Gap between bands −2 and −1 in the continuum model of graphene twisted by 0.9°

Write wave vectors in the basis of two unit moiré reciprocal vectors, the second 60° anticlockwise of the first, so that G has integer entries and K = (1/3, 1/3). In one valley and in meV, layer 1 has 270 σ·p with p = k + G + K, and layer 2 has 270 σ·p with p = k + G − K. Tunnelling from 2 to 1 is T = Σ (40 + 100 σ·n) exp(iq·r), over q = (−1/3, −1/3), (2/3, −1/3), (−1/3, 2/3), where n is q's direction turned anticlockwise by 90°. Number the bands in order as …, −1, 1, …, continuing from the bare cones. Bound Δ = min E₋₁(k) − max E₋₂(k).

Bounds, including those on ‖W‖ and |k| below, are rounded outwards (lower ones down, upper ones up). Percentages and bounds on Δ come from the printed numbers.

T is 40 times one sum of three phases on its diagonal, and 100 times two others off it, and the three sums' squared sizes add up to 9. So W, which is all of H but the kinetic term, has ‖W‖ ≤ 3√(40² + 100²) ≤ 324.

H has no lowest level, so a truncated matrix A gives no bound by itself. In the window |E| < 120, and for |k| ≤ 0.578, an omitted wave keeps a margin d = 270(|G ± K| − 0.578) − 324 − 120. If every d is positive, the omitted block of H − E has an inverse between ±1/d, even while W is being switched on. So by the Schur complement, with N states kept, bands −2 and −1 lie between levels N/2 − 1 and N/2 of A − R and the same levels of A + R, where R = Σ W|p⟩⟨p|W/d over the omitted states. A bound counts only if it falls inside the window. Where a coarse search puts the edges:

states | least d | E₋₂ at (0, 1/12), in A | certified | E₋₁ at Γ, in A | certified
24 | 270(√(7/3) − 0.578) − 444 ≈ −188 | −58.22 | no bound | −11.27 | no bound
48 | 270(√(13/3) − 0.578) − 444 ≈ −38 | −57.16 | no bound | −11.14 | no bound
108 | 270(√(25/3) − 0.578) − 444 ≈ 179 | −57.202 | [−57.210, −57.194] | −10.978 | [−10.987, −10.969]

In A, E₋₂ is too low with 24 states and too high with 48 states, and E₋₁ is too low with 24 or 48 states. Threefold rotations leave 1/3 of the zone, a polygon with corners Γ = (0, 0), M′ = (1/2, −1/2), M = (0, 1/2), K′ = (2/3, −1/3) and K = (1/3, 1/3).

k | bare cones | E₋₂ | E₋₁
Γ | −156, −156 | [−59.5, −59.4] | [−11.0, −10.9]
M′ | −78, −78 | [−99.0, −98.8] | [−3.7, −3.6]
K | −156, 0 | [−102.4, −102.0] | [−0.2, 0.1]
K′ | −156, 0 | [−102.4, −102.0] | [−0.2, 0.1]

A is affine in k. On a triangle, the top Ritz value of A + R in the centre's states up to band −2 is convex, and so greatest at a corner. Six triangles give E₋₂ ≤ −33.9:

corners | top Ritz value there
Γ, M, (1/6, 1/6) | −33.9, −93.8, −71.1
Γ, (1/3, −1/6), K | −35.2, −61.4, −88.4
Γ, M′, (1/3, −1/6) | −33.9, −93.8, −71.1
(1/6, 1/6), M, K | −70.7, −94.5, −98.0
(1/3, −1/6), M′, K′ | −70.7, −94.5, −98.0
(1/3, −1/6), K′, K | −68.0, −91.7, −79.8

For E₋₁, add to A − R a large multiple of the projector on the centre's states up to band −2. By its rank, the least eigenvalue is still at most the level that bounds E₋₁. That is concave, and so least at a corner. Six triangles give E₋₁ ≥ −31.2:

corners | least eigenvalue there
Γ, M, (1/6, 1/6) | −26.1, −15.8, −8.4
Γ, (1/3, −1/6), K | −31.2, −12.5, −24.3
Γ, M′, (1/3, −1/6) | −26.1, −15.8, −8.4
(1/6, 1/6), M, K | −9.4, −10.4, −5.1
(1/3, −1/6), M′, K′ | −9.4, −10.4, −5.1
(1/3, −1/6), K′, K | −11.6, −12.8, −23.4

Conversely, E₋₂ ≥ −57.185 at (5/64, −5/64), found by the bisection below, and E₋₁ ≤ −10.969 at Γ, so Δ ≤ 46.216. The slack is the distance to that, as a share of its size. Now bisect the worst cell repeatedly, each half keeping its parent's bound if that is better.

triangles | max E₋₂ ≤ | min E₋₁ ≥ | Δ ≥ | slack | time
6 + 6 | −33.9 | −31.2 | 2.7 | 94% | 0.3 s
24 + 24 | −56.3 | −12.8 | 43.5 | 5.9% | 1.3 s
100 + 100 | −57.136 | −10.987 | 46.149 | 0.14% | 5.1 s

So 46.149 ≤ Δ ≤ 46.216 meV. Discarding the cells whose bounds rule them out puts the maximum within 0.074 of (5/64, −5/64) and the minimum within 0.073 of Γ, up to symmetry.